Ground-state bootstrap of a Fermi–Pasta–Ulam–Tsingou chain with fixed ends

On the whole of ℝ², with ħ = 1, H = ½(p_x² + p_y²) + V and
  V = [x² + (y − x)² + y²] + [x⁴ + (y − x)⁴ + y⁴] − 3y².
Bound the ground energy E₀ on both sides.

Bounds, including derived ones, are rounded outwards (lower ones down, upper ones up). Widths, growth factors and percentages come from the printed numbers, and keep two significant digits.

Expanded, V = 2x⁴ − 4x³y + 6x²y² − 4xy³ + 2y⁴ + 2x² − 2xy − y². The ground state is invariant under (x, y) → (−x, −y). The partial derivatives of V are
  V_x = 8x³ − 12x²y + 12xy² − 4y³ + 4x − 2y
  V_y = −4x³ + 12x²y − 12xy² + 8y³ − 2x − 2y
Stationarity, ⟨[H, O]⟩ = 0, gives
  O = xp_x: ⟨p_x²⟩ = 8⟨x⁴⟩ − 12⟨x³y⟩ + 12⟨x²y²⟩ − 4⟨xy³⟩ + 4⟨x²⟩ − 2⟨xy⟩
  O = yp_y: ⟨p_y²⟩ = −4⟨x³y⟩ + 12⟨x²y²⟩ − 12⟨xy³⟩ + 8⟨y⁴⟩ − 2⟨xy⟩ − 2⟨y²⟩
  O = xp_y − yp_x: −4⟨x⁴⟩ + 4⟨x³y⟩ − 4⟨xy³⟩ + 4⟨y⁴⟩ − 2⟨x²⟩ − 6⟨xy⟩ + 2⟨y²⟩ = 0
So E₀ = ⟨ε⟩, with ε = 6x⁴ − 12x³y + 18x²y² − 12xy³ + 6y⁴ + 4x² − 4xy − 2y².

Every state has ⟨O†O⟩ ≥ 0, and the ground state also has ⟨O†[H, O]⟩ ≥ 0, as O cannot lower its energy. For O = ∂_x + W, with a polynomial W, these are ⟨P⟩ ≥ 0 and ⟨N⟩ ≥ 0, where
  P = xV_x + W² − W_x, N = ½V_xx − 2WV_x + 0.5|∇W|², and likewise in the other variables.

From below:
  O = ∂_x + 2.8x − 1.1y: P₁ = 8x⁴ − 12x³y + 12x²y² − 4xy³ + 11.84x² − 8.16xy + 1.21y² − 2.8
  O = ∂_y − 1.1x + 1.3y: P₂ = −4x³y + 12x²y² − 12xy³ + 8y⁴ + 1.21x² − 4.86xy − 0.31y² − 1.3
  ε − 0.5P₁ − 0.5P₂ = 2x⁴ − 4x³y + 6x²y² − 4xy³ + 2y⁴ − 2.525x² + 2.51xy − 2.45y² + 2.05
This equals 1.24 + vᵀGv, where the positive pivots of G's Gaussian elimination show that it is a sum of squares:
  v = (y², xy, x², 1), G = [2, −2, 1.9, −1.225; −2, 2.2, −2, 1.255; 1.9, −2, 2, −1.2625; −1.225, 1.255, −1.2625, 0.81], pivots ≈ 2.0, 0.20, 0.15, 0.0068
Hence E₀ ≥ 1.24.

From above:
  O = ∂_x + 3.65x − 0.248y: N₃ = −58.4x⁴ + 91.568x³y − 93.552x²y² + 35.152xy³ − 1.984y⁴ − 17.2x² + 4.584xy + 5.008y² + 8.692002
  O = ∂_y − 0.248x + 3.15y: N₄ = −1.984x⁴ + 31.152x³y − 81.552x²y² + 79.568xy³ − 50.4y⁴ + 5.008x² − 0.392xy + 24.6y² + 3.992002
  −ε − 0.14N₃ − 0.15N₄ = 2.4736x⁴ − 5.49232x³y + 7.33008x²y² − 4.85648xy³ + 1.83776y⁴ − 2.3432x² + 3.41704xy − 2.39112y² − 1.81568058
This equals −2.63 + vᵀGv:
  v = (y², xy, x², 1), G = [1.83776, −2.42824, 1.6, −1.19556; −2.42824, 4.13008, −2.74616, 1.70852; 1.6, −2.74616, 2.4736, −1.1716; −1.19556, 1.70852, −1.1716, 0.81431942], pivots ≈ 1.8, 0.92, 0.65, 0.016
Hence E₀ ≤ 2.63.

Give weight 1 to x and y and weight 2 to each momentum. Both conditions, for all O up to a total weight, and stationarity, for products of two such O, form a semidefinite program in the moments. Its least and greatest ⟨H⟩ bound E₀, and its duals are checked exactly. The width between the bounds is relative to the zero-point energy, E₀ − min V ≈ 2.26.

constraints | free moments | lower | upper | width | seconds
⟨V⟩ with position moments only | 8 | −0.5001 | none | — | 0.02
weight 2, without ⟨O†[H, O]⟩ ≥ 0 | 7 | 1.29 | none | — | 0.02
weight 2 (8 operators) | 7 | 1.29 | 2.23 | 0.42 | 0.04
weight 3 (16 operators) | 15 | 1.7532 | 1.840 | 0.038 | 0.08
weight 4 (30 operators) | 24 | 1.760482 | 1.76137 | 3.9×10⁻⁴ | 0.2
weight 5 (50 operators) | 39 | 1.76051109 | 1.7605129 | 8.0×10⁻⁷ | 0.7
weight 6 (80 operators) | 55 | 1.76051124 | 1.76051125 | 4.4×10⁻⁹ | 2

Trial states give E₀ ≤ 2.09 (Hartree product) and E₀ ≤ 1.76051125 (44 oscillator states a variable). The bootstrap's upper bound passes the first at weight 3.

With constraints left out at weight 4, each bound's distance from the opposite end of the best interval, [1.76051124, 1.76051125], grows by the factor in brackets:

restriction | lower | upper
momenta appear in no product | 1.745 (×530) | 2.20 (×510)
no product of two momenta | 1.76019 (×11) | 1.7626 (×2.4)
⟨O†O⟩ only without momenta | 1.41 (×12000) | 1.846 (×100)
⟨O†O⟩ only to weight 3 | 1.7576 (×100) | 1.792 (×37)
no O of weight 4 acts on x | 1.7588 (×59) | 1.804 (×51)

The same constraints bound other means. The further columns are uncertified.

mean of | certified at weight 4 | a loose optimum at weight 2, without ⟨O†[H, O]⟩ ≥ 0 | Hartree product state
x² | [0.22094, 0.22120] | 0.2673 | 0.16
y² | [0.34848, 0.34937] | 0.57 | 0.23
xy | [0.13254, 0.13305] | 0.22 | 0 within 10⁻⁴
x⁴ | [0.13651, 0.13680] | 0.1388 | 0.070
p_x² | [1.48113, 1.48159] | 1.39 | 1.61

The loose optimum has ⟨x⁴⟩/⟨x²⟩² = 1.94, while the true ratio is in [2.789, 2.803]. A Gaussian with variances 0.16 and 0.22 gives E₀ ≤ 2.105, above the best upper bound by 15% of the zero-point energy. The harmonic approximation min V + ½Σω, with min V ≈ −0.5 and ω ≈ 2.00, 3.46, gives 2.23, which is provably too high.